An octomino in the magnetic field B = 2

· · · · ■ ·
■ ■ ■ ■ ■ ■
· ■ · · · ·

These unit squares have the origin at the picture's lower left corner. Bound the lowest eigenvalue λ₁ of the continuum (−i∇ − A)², with curl A = B and hard walls.

Bounds, including that on |A|, are rounded outwards (lower ones down, upper ones up). Percentages come from the printed bounds.

The flux is 2×8/2π = 2.55 quanta. Take A = B(0.1x − 0.8y + 0.9, 0.2x − 0.1y − 0.5).

hull corner | A/B | squared
(0, 1) | (0.1, −0.6) | 0.37
(1, 0) | (1, −0.3) | 1.09
(2, 0) | (1.1, −0.1) | 1.22
(6, 1) | (0.7, 0.6) | 0.85
(6, 2) | (−0.1, 0.5) | 0.26
(5, 3) | (−1, 0.2) | 1.04
(4, 3) | (−1.1, 0) | 1.21
(0, 2) | (−0.7, −0.7) | 0.98

So |A| ≤ 1.11B, and by the triangle inequality no √λₙ moves faster than 1.11 per unit of B. If the bound so carried for level n exceeds Ritz value n − 1, Lehmann–Goerisch restores tight lower bounds below n. Each step thus spends at least one level. At B = 0, where Lehmann–Goerisch starts the chain from Liu's bound on a higher level, 8.0326 ≤ λ₁ ≤ 8.0344. Each row carries one bound to the next field, checks it against the Ritz value below it, and encloses λ₁ there.

at the old B | new B | carried bound | Ritz | λ₁
λ₁₇ ≥ 41.23 | 0.04 | (√41.23 − 0.0444)² ≥ 40.66 | λ₁₆ ≤ 39.50 | 8.032 to 8.035
λ₁₅ ≥ 39.07 | 0.12 | (√39.07 − 0.0888)² ≥ 37.96 | λ₁₄ ≤ 37.16 | 8.032 to 8.035
λ₁₄ ≥ 36.89 | 0.46 | (√36.89 − 0.3774)² ≥ 32.44 | λ₁₃ ≤ 31.89 | 8.040 to 8.043
λ₁₃ ≥ 31.67 | 0.62 | (√31.67 − 0.1776)² ≥ 29.70 | λ₁₂ ≤ 29.44 | 8.046 to 8.050
λ₁₁ ≥ 28.95 | 0.8 | (√28.95 − 0.1998)² ≥ 26.83 | λ₁₀ ≤ 26.37 | 8.056 to 8.060
λ₁₀ ≥ 26.22 | 1.12 | (√26.22 − 0.3552)² ≥ 22.70 | λ₉ ≤ 22.58 | 8.080 to 8.084
λ₉ ≥ 22.37 | 1.36 | (√22.37 − 0.2664)² ≥ 19.92 | λ₈ ≤ 19.74 | 8.103 to 8.107
λ₈ ≥ 19.72 | 1.58 | (√19.72 − 0.2442)² ≥ 17.61 | λ₇ ≤ 17.45 | 8.128 to 8.133
λ₇ ≥ 17.39 | 1.76 | (√17.39 − 0.1998)² ≥ 15.76 | λ₆ ≤ 15.56 | 8.152 to 8.156
λ₆ ≥ 15.54 | 1.82 | (√15.54 − 0.0666)² ≥ 15.01 | λ₅ ≤ 14.89 | 8.160 to 8.165
λ₅ ≥ 14.79 | 1.9 | (√14.79 − 0.0888)² ≥ 14.11 | λ₄ ≤ 13.86 | 8.171 to 8.176
λ₄ ≥ 13.79 | 2 | (√13.79 − 0.111)² ≥ 12.97 | λ₃ ≤ 11.51 | 8.1863 to 8.1912

After 12 steps with 1516 quintic functions (5.4 s), 8.1863 ≤ λ₁ ≤ 8.1912, a width of 3.1% of the magnetic shift, which is about 8.1912 − 8.0326 = 0.1586. Also 8.313 ≤ λ₂ ≤ 8.320 and 11.49 ≤ λ₃ ≤ 11.51. The Landau bound λ₁ ≥ B reaches 24% of λ₁, and the diamagnetic bound, which is the field-free 8.0326, reaches 98%. Uncertified, the field-free state has the position covariance C ≈ [2.21, 0.253; 0.253, 0.117], so its shift B² det C/tr C ≈ 0.334 in the best linear gauge is 2.11 times the true one.